A donor in a square quantum well in a strong magnetic field

A unit charge sits at the origin, and the electron is kept to 0 < z < 4 by hard walls, with no image forces. In effective atomic units the nonrelativistic electron has H = ½(p + A)² − 25 − 1/r, with A = 25(−y, x, 0), so B = 50, and the lowest Landau level is at 0. In the 3D continuum, enclose E, the second level with L_z = −2.

Bounds, including those on constants and percentages, are rounded outwards (lower ones down, upper ones up), as are the least and greatest depths. Gaps and percentages come from the printed numbers.

Since 1/r ≤ 1/z, one-dimensional hydrogen gives E ≥ −1/8. Binding is measured from the empty well's second level, (1/8)π² ≈ 1.233701.

The Landau level n costs 50n. Let Vₙ(z) be the attraction's element between levels 0 and n. A unit charge at the origin has V₀ = 5·[(3 − 4ζ² + 4ζ⁴)g + 6ζ − 4ζ³]/8, with ζ = 5·|z| and g = √π exp(ζ²) erfc ζ. That peaks at (3/8)√(25π) ≤ 3.33, where (Vₙ/V₀)² = 1/12, 3/128 and 5/512 for n = 1, 2, 3, and falls as 1/|z| − 0.06/|z|³. On n ≥ 1, a computed matrix norm gives 1/r ≤ 0.53n√B, so the attraction and E use at most 0.53/√50 + 1.2338/50 ≤ 0.1 of those levels' cost. Completing the square on them puts E between the second levels of the 1D wells V₀ and
  W = V₀ + Y/0.9,  Y = Σ Vₙχₙ over all n ≥ 1.
Freezing z gives χₙ = Vₙ/(50n), and Schur's test allows the smoothed χₙ = (50n + ½p_z²)⁻¹Vₙ, taken on the whole line. The table's Y is summed from unrounded Vₙ.
z | axial attraction | V₀ | V₁ | V₂ | frozen Y | smoothed Y
0 | ∞ | 3.32 | 0.959 | 0.51 | 0.022 | 0.018
0.075 | 13.3 | 3.19 | 0.849 | 0.42 | 0.017 | 0.015
0.15 | 6.67 | 2.89 | 0.646 | 0.27 | 0.0093 | 0.0090
0.3 | 3.33 | 2.26 | 0.331 | 0.096 | 0.0023 | 0.0026
0.6 | 1.67 | 1.45 | 0.0962 | 0.014 | 1.9e-4 | 2.2e-4
1.5 | 0.667 | 0.650 | 0.00928 | 3.1e-4 | 1.7e-6 | 1.8e-6

The nodes of u″ = −q²u, q² = 2(depth + ε), count the levels below ε. Take ε = 0.475 with the frozen W's greatest depth in each step, and ε = 0.589 with V₀'s least. Start from u(0) = 0, and carry q and u′/u unrounded.
z | greatest | q | final u′/u | least | q | final u′/u
0 to 0.24 | 3.35 | 2.77 | 3.54 | 2.49 | 2.48 | 3.66
0.24 to 0.34 | 2.51 | 2.44 | 2.15 | 2.12 | 2.33 | 2.27
0.34 to 0.44 | 2.13 | 2.28 | 1.33 | 1.81 | 2.19 | 1.45
0.44 to 0.53 | 1.82 | 2.14 | 0.813 | 1.59 | 2.09 | 0.926
0.53 to 0.64 | 1.6 | 2.04 | 0.319 | 1.38 | 1.98 | 0.440
0.64 to 0.74 | 1.39 | 1.93 | −0.0565 | 1.22 | 1.90 | 0.0710
0.74 to 0.85 | 1.23 | 1.85 | −0.440 | 1.08 | 1.83 | −0.299
0.85 to 1 | 1.1 | 1.77 | −0.991 | 0.944 | 1.75 | −0.807
1 to 1.2 | 0.947 | 1.69 | −1.99 | 0.8 | 1.67 | −1.66
1.2 to 1.6 | 0.804 | 1.60 | −43.6 | 0.61 | 1.55 | −11.8
1.6 to 2.2 | 0.613 | 1.48 | 1.29 (after a node) | 0.448 | 1.44 | 1.57 (after a node)
2.2 to 2.6 | 0.451 | 1.36 | 0.298 | 0.38 | 1.39 | 0.413
2.6 to 2.9 | 0.382 | 1.31 | −0.224 | 0.342 | 1.36 | −0.158
2.9 to 3.2 | 0.344 | 1.28 | −0.797 | 0.31 | 1.34 | −0.768
3.2 to 4 | 0.312 | 1.25 | −1050 | 0.249 | 1.29 | 18100 (after a node)
With 1 and 2 nodes, 0.475 ≤ E ≤ 0.589.

With fine steps, and χ₁ to χ_N smoothed and used in the trial f(z)(|0⟩ + Σχₙ|n⟩):
N | lower | upper | gap/binding | seconds
0 | 0.53625 | 0.53649 | 0.034% | 0.09
1 | 0.53624 | 0.53638 | 0.020% | 0.09
3 | 0.53624 | 0.53637 | 0.019% | 0.1
10 | 0.53624 | 0.53637 | 0.019% | 0.1
Relative gaps use the electron's binding energy at the best upper bound, 0.697331. The adiabatic approximation, which keeps V₀ alone, has its level between 0.53644 and 0.53649. So the fine steps account for a gap of at most 0.0072%, and that approximation misses between 0.010% and 0.035% of the binding. The binding energy is overstated 1.95 times by 1/r ≤ 1/z.

The adiabatic state has ⟨V₀⟩ ≈ 0.680, ⟨z⟩ ≈ 2.1 and √⟨z²⟩ ≈ 2.36 (uncertified), and rms distance from the axis √(6/50) ≈ 0.346.

Varying the lower wall's z at fixed width:
lower wall's z | lower | upper
0 | 0.53624 | 0.53637
−0.5 | 0.20344 | 0.20368
−1 | 0.10235 | 0.10257
−1.5 | 0.11064 | 0.11087
−2 | 0.12788 | 0.12811